Density-matrix bounds for ClBF⁺ as the B–Cl bond stretches, (6e, 6o)

The model geometry is linear, with these bond lengths in Å: B–F 1.23; B–Cl 1.61. From there B–Cl is set to r = 1.4, 1.61, 1.9, 2.3, 2.7, 3.2 and 4 Å, the pieces moving rigidly. At each point H is the Coulomb Hamiltonian of 6 electrons in the 6 natural orbitals of a ¹A₁ CASSCF/cc-pVDZ solution, with 12 inner orbitals (8 a₁, 2 b₁, 2 b₂) kept full. This finite model is defined by its integrals in double precision, and its lower bounds say nothing about the continuum.

Orbitals at 1.61 Å (C2v labels; main atomic weights; outer means beyond the valence shells):
1 (a₁): σ(B–Cl); Cl 3p 66%, B 2s 12%
2 (b₁), 3 (b₂): F 2pπ
4 (b₁), 5 (b₂): partly outer F pπ
6 (a₁): σ*(B–Cl); Cl 3p 27%, B 2s 25%, non-valence 32%

E(r) is H's lowest singlet eigenvalue, in millihartree (mEh) from −583.379 hartree. The correlation energy will mean its depth below the restricted Hartree–Fock solution of H that is reached from Φ, the closed-shell determinant of these orbitals with most weight in that state. How do the lower bounds hold up along this path, and do MP2 or coupled cluster fall below them?

Energy bounds are rounded outwards (lower ones down, upper ones up), and MP2, CCSD and CCSD(T) energies towards E. The bounds' gaps, and the percentages that follow, come from the printed numbers.

⟨H⟩ is linear in the one- and two-electron density matrices (the moments), so its minimum under conditions that every state obeys is a lower bound, here certified in interval arithmetic. The minimizing moments are called the optimum. With annihilators a, occupations n = a†a and their total N, ⟨B†B⟩ ≥ 0 for any linear combination B of monomials aa (D), a†a† (Q) or a†a (G). For aaa (T1) or a†aa (T2), the three-electron terms cancel in ⟨B†B + BB†⟩ ≥ 0. The moments are spin-invariant, and obey the sum rules ⟨X(N − 6)⟩ = ⟨XS_z⟩ = 0 for X = 1 or a†a.

Full CI gives the trial state Ψ (¹A₁), which is numerically exact, so the gaps below are the lower bounds' own slack.
r | natural occupations | weight of Φ | correlation energy | E ≤
1.4 Å | 1.99 1.98 1.98 0.02 0.02 0.01 | 0.98 | 58.0 | −6.205
1.61 Å | 1.99 1.98 1.98 0.02 0.02 0.01 | 0.97 | 61.7 | −61.987
1.9 Å | 1.98 1.98 1.96 0.04 0.02 0.02 | 0.96 | 71.8 | −32.649
2.3 Å | 1.98 1.98 1.88 0.12 0.02 0.02 | 0.92 | 92.2 | 34.824
2.7 Å | 1.98 1.98 1.72 0.28 0.02 0.02 | 0.84 | 118 | 81.144
3.2 Å | 1.98 1.98 1.44 0.56 0.02 0.02 | 0.70 | 158 | 107.701
4 Å | 1.98 1.98 1.13 0.87 0.02 0.02 | 0.55 | 210 | 116.068

Lower bounds, with each gap as a share of the correlation energy:
r | DQ | DQG | DQG+T1 | DQG+T1+T2
1.4 Å | −129.8 (213%) | −6.966 (1.3%) | −6.665 (0.79%) | −6.314 (0.19%)
1.61 Å | −192.4 (211%) | −62.876 (1.4%) | −62.499 (0.83%) | −62.109 (0.20%)
1.9 Å | −176.7 (201%) | −33.852 (1.7%) | −33.257 (0.85%) | −32.787 (0.19%)
2.3 Å | −120.7 (169%) | 33.133 (1.8%) | 34.120 (0.76%) | 34.671 (0.17%)
2.7 Å | −77.1 (134%) | 79.09 (1.7%) | 80.408 (0.62%) | 80.984 (0.14%)
3.2 Å | −56.0 (104%) | 105.51 (1.4%) | 106.973 (0.46%) | 107.534 (0.11%)
4 Å | −52.1 (80%) | 113.90 (1.0%) | 115.358 (0.34%) | 115.876 (0.091%)
mean seconds | 0.02 | 0.04 | 0.06 | 0.2

Next is the DQG optimum, uncertified. An eigenvalue is the least value of a condition's mean square over B with coefficients of norm 1 (– if above −10⁻⁵).
r | DQG gap | largest difference from Ψ's occupations | T1 eigenvalue | T2 eigenvalue | gap closed by T1
1.4 Å | 0.761 | 0.0007 | −0.0010 | −0.0015 | 40%
1.61 Å | 0.889 | 0.0008 | −0.0012 | −0.0018 | 42%
1.9 Å | 1.203 | 0.0010 | −0.0014 | −0.0018 | 49%
2.3 Å | 1.691 | 0.0013 | −0.0022 | −0.0033 | 58%
2.7 Å | 2.054 | 0.0018 | −0.0061 | −0.012 | 64%
3.2 Å | 2.191 | 0.0021 | −0.0038 | −0.0060 | 67%
4 Å | 2.168 | 0.0020 | −0.0036 | −0.0066 | 67%

At 1.61 Å, Ψ has the leading weights |222000⟩ 0.975, |211110⟩ 0.0087, |022002⟩ 0.0064 (digits are occupations of that point's natural orbitals, in order). The DQG optimum violates T1, for example on orbitals 1 [σ(B–Cl)], 4 [partly outer F pπ] and 6 [σ*(B–Cl)]. For B = a₆↑a₄↓a₁↑ (braces are anticommutators), {B†, B} = n₁↑n₄↓n₆↑ + (1−n₁↑)(1−n₄↓)(1−n₆↑) = 1 − n₁↑ − n₄↓ − n₆↑ + n₁↑n₄↓ + n₁↑n₆↑ + n₄↓n₆↑ has the rounded mean 0.0000 in Ψ, but −0.0007 in that optimum. Alone, this inequality gives E ≥ −62.798, closing 8.8% of the gap.

At 3.2 Å, where the DQG gap is largest in mEh, Ψ has the leading weights |222000⟩ 0.705, |220200⟩ 0.273, |112011⟩ 0.0072. The DQG optimum violates T2, for example on orbitals 1 [F 2pπ], 3 [σ(B–Cl)] and 4 [σ*(B–Cl)]. For B = a†₁↓a₄↑a₃↑, {B†, B} = (1−n₁↓)n₃↑n₄↑ + n₁↓(1−n₃↑)(1−n₄↑) = n₁↓ − n₁↓n₃↑ − n₁↓n₄↑ + n₃↑n₄↑ has the mean 0.0001 in Ψ, but −0.0012 in that optimum. Alone, this inequality gives E ≥ 105.59, closing 3.7% of the gap.

That optimum also violates T1, for example on orbitals 3 [σ(B–Cl)], 4 [σ*(B–Cl)] and 5 [partly outer F pπ]. For B = a₅↓a₄↑a₃↑, {B†, B} = n₃↑n₄↑n₅↓ + (1−n₃↑)(1−n₄↑)(1−n₅↓) = 1 − n₃↑ − n₄↑ − n₅↓ + n₃↑n₄↑ + n₃↑n₅↓ + n₄↑n₅↓ has the mean 0.0002 in Ψ, but −0.0011 in that optimum. Alone, this inequality gives E ≥ 105.58, closing 3.2% of the gap.

At 4 Å, Ψ has the leading weights |222000⟩ 0.553, |220200⟩ 0.425, |112011⟩ 0.0057. The DQG optimum violates T2, for example on orbitals 1 [F 2pπ], 3 [σ(B–Cl)] and 4 [σ*(B–Cl)]. For B = a†₁↓a₄↑a₃↑, {B†, B} = (1−n₁↓)n₃↑n₄↑ + n₁↓(1−n₃↑)(1−n₄↑) = n₁↓ − n₁↓n₃↑ − n₁↓n₄↑ + n₃↑n₄↑ has the mean 0.0001 in Ψ, but −0.0011 in that optimum. Alone, this inequality gives E ≥ 113.99, closing 4.2% of the gap.

MP2, CCSD (iterated from the CISD amplitudes) and CCSD(T) are floating-point values for the same H, on the restricted Hartree–Fock solution that Φ relaxes to. A value below a lower bound is marked with the first rung that shows it. A ? means that the printed bounds do not decide. Unmarked values lie above E.
r | HOMO–LUMO gap (hartree) | MP2 | CCSD | CCSD(T)
1.4 Å | 1.37 | 2.2 | −5.82 | −6.110
1.61 Å | 1.13 | −52.4 | −61.54 | −61.882
1.9 Å | 0.85 | −18.9 | −32.10 | −32.532
2.3 Å | 0.56 | 59.1 | 35.46 | 34.945
2.7 Å | 0.40 | 120.1 | 81.84 | 81.234
3.2 Å | 0.28 | 167.8 | 108.43 | 107.617 ?
4 Å | 0.18 | 189.0 | 116.72 | 115.41 < DQG+T1+T2
CCSD(T) is below this H's exact energy at 4 Å, by at least 115.876 − 115.41 = 0.466 mEh (0.22% of the correlation energy).

One point's lower bound and another's upper bound enclose E(4 Å) − E(1.61 Å), which the trial energies put at 178.055.
conditions | at least | at most | width over that
DQG | 113.90 − (−61.987) = 175.887 | 116.068 − (−62.876) = 178.944 | 1.7%
DQG+T1 | 115.358 − (−61.987) = 177.345 | 116.068 − (−62.499) = 178.567 | 0.69%
DQG+T1+T2 | 115.876 − (−61.987) = 177.863 | 116.068 − (−62.109) = 178.177 | 0.18%
DQG proves that 1.61 Å is the lowest of these points in this orbital space, whereas DQ cannot rule out 1.4 Å, 1.9 Å, 2.3 Å or 2.7 Å.